Temple's bound for an excited level of HeH₇⁸⁺ as a hexagonal umbrella

Nucleus 1 (charge 1) is at (0,0,0); nuclei 2–7 (charge 1) are at height z = −0.8, 2 from the z axis, at azimuths 0°, 60°, …, 300°; nucleus 8 (charge 2) is at (0,0,1.6). They are held fixed. An electron in ℝ³, at distances r₁, …, r₈ from them, has H = −½Δ − 1/r₁ − … − 1/r₇ − 2/r₈ in atomic units. We enclose the lowest level E that transforms like sin 3φ (φ is the azimuth) under C₆v, about the centroid, from a trial function's mean ⟨H⟩ and variance σ².

Bounds are rounded outwards (lower ones down, upper ones up), and gaps come from the printed numbers. Each basis's ⟨H⟩ and Eckart's numerator are rounded up, and ρ and Eckart's denominator down.

The point group C₆v makes the sites within {2–7} equivalent. The distances, which the sums use unrounded, are
site | to 1 | to 2 | to 3 | to 4 | to 5 | to 6 | to 7 | to 8 | others' charge/distance, summed
1 | 0 | 2.15 | 2.15 | 2.15 | 2.15 | 2.15 | 2.15 | 1.6 | 4.04
2 | 2.15 | 0 | 2 | 3.46 | 4 | 3.46 | 2 | 3.12 | 2.93
8 | 1.6 | 3.12 | 3.12 | 3.12 | 3.12 | 3.12 | 3.12 | 0 | 2.55

All trial functions below have E's symmetry. If ρ is at most the next level of that symmetry, then ⟨(H−E)(H−ρ)⟩ ≥ 0, so E ≥ ⟨H⟩ − σ²/(ρ − ⟨H⟩) once ⟨H⟩ < ρ. Birman–Schwinger with N Sturmian shells on each of the 8 sites and a bounded tail certifies these floors under the first three such levels:
N | lowest | second | third | time
2 | −5.13 | −4.51 | −4.51 | 10 ms
4 | −2.62 | −2.06 | −2.02 | 20 ms
6 | −2.19 | −1.58 | −1.47 | 30 ms
8 | −2.15 | −1.52 | −1.40 | 50 ms
12 | −2.15 | −1.52 | −1.39 | 0.3 s
18 | −2.145 | −1.510 | −1.386 | 3.7 s
So take ρ = −1.51.

Now give each site Gaussians with exponents 0.025×2.5ʲ, j = 0–16 for p, 0–7 for d and 2–5 for f, and keep their combinations of that symmetry; the interval integrals take 9.2 s. Temple uses the Ritz vector, and Lehmann's bound is Temple's maximized over the basis, which grows in j or in angular momentum, whichever gives the smaller σ². The split is the percentage of σ² within 0.08 of a site, from 0.08 to 0.8, and beyond 0.8 (uncertified).
basis | size | ⟨H⟩ | σ² ≤ | split | Temple | Lehmann | its gap/(−E)
p, j≤4 | 5 | −2.1092 | 0.0541 | 1/32/67 | −2.200 | −2.186 | 3.6%
pd, j≤4 | 15 | −2.1381 | 0.0317 | 1/62/37 | −2.189 | −2.180 | 2.0%
pd, j≤6 | 21 | −2.1400 | 0.0114 | 3/17/80 | −2.159 | −2.153 | 0.61%
pdf, j≤6 | 41 | −2.14397 | 0.00166 | 17/77/6 | −2.1466 | −2.1463 | 0.11%
pdf, j≤8 | 45 | −2.143986 | 0.000208 | 40/19/41 | −2.14432 | −2.14429 | 0.014%
pdf, j≤11 | 48 | −2.143986 | 0.000104 | 2/15/83 | −2.14416 | −2.14412 | 0.0063%
pdf, j≤16 | 53 | −2.143986 | 0.000102 | 1/15/84 | −2.14415 | −2.14412 | 0.0063%
In the last row Temple's bound is 0.000102/0.634 ≈ 0.00016 under ⟨H⟩, and beats the Sturmian floor −2.145.

Raising the top exponent from 6.1 to 38 divides σ² by 8.0 and lifts Temple's bound by 0.0023, while the unrounded ⟨H⟩ moves by 1×10⁻⁵. In the row pd, j≤6, Lehmann's vector cuts Temple's error, measured from −2.143986, 1.7-fold although only 95% of it is the wanted state; 4% is the last row's second Ritz state, at −1.51.

Leaving out some of the 53 functions moves the two unrounded bounds as follows:
left out | ⟨H⟩ rises by | Lehmann falls by
j>8 | 1.5×10⁻⁷ | 0.00018
exponents up to 0.0625 | 7.3×10⁻⁶ | 7.5×10⁻⁶
d | 0.00065 | 0.0035
f | 0.0039 | 0.0056
those on {1} | 0.00026 | 0.0015
those on {2–7} | 0.051 | 0.056
those on {8} | 3.3×10⁻⁵ | 8.3×10⁻⁵

The second level's floor from N = 2, −4.51, is under E itself and can't serve as ρ. With ρ = −2.06 from N = 4, Temple's last gap would be 0.0012 in place of 0.00016. Lehmann's method with two levels under ρ = −1.39 gives E ≥ −2.14410. Its floor for the second level of this symmetry is no better than the Sturmian one, which, with the second Ritz value, puts that level in [−1.51000, −1.50940], which is [0.63398, 0.63470] above E. By Eckart's inequality, at most (⟨H⟩ − E)/(ρ − E) ≤ 0.00012/0.634 ≤ 0.00019 of the last Ritz vector's squared norm lies outside the true state. Altogether −2.1441 ≤ E ≤ −2.143986.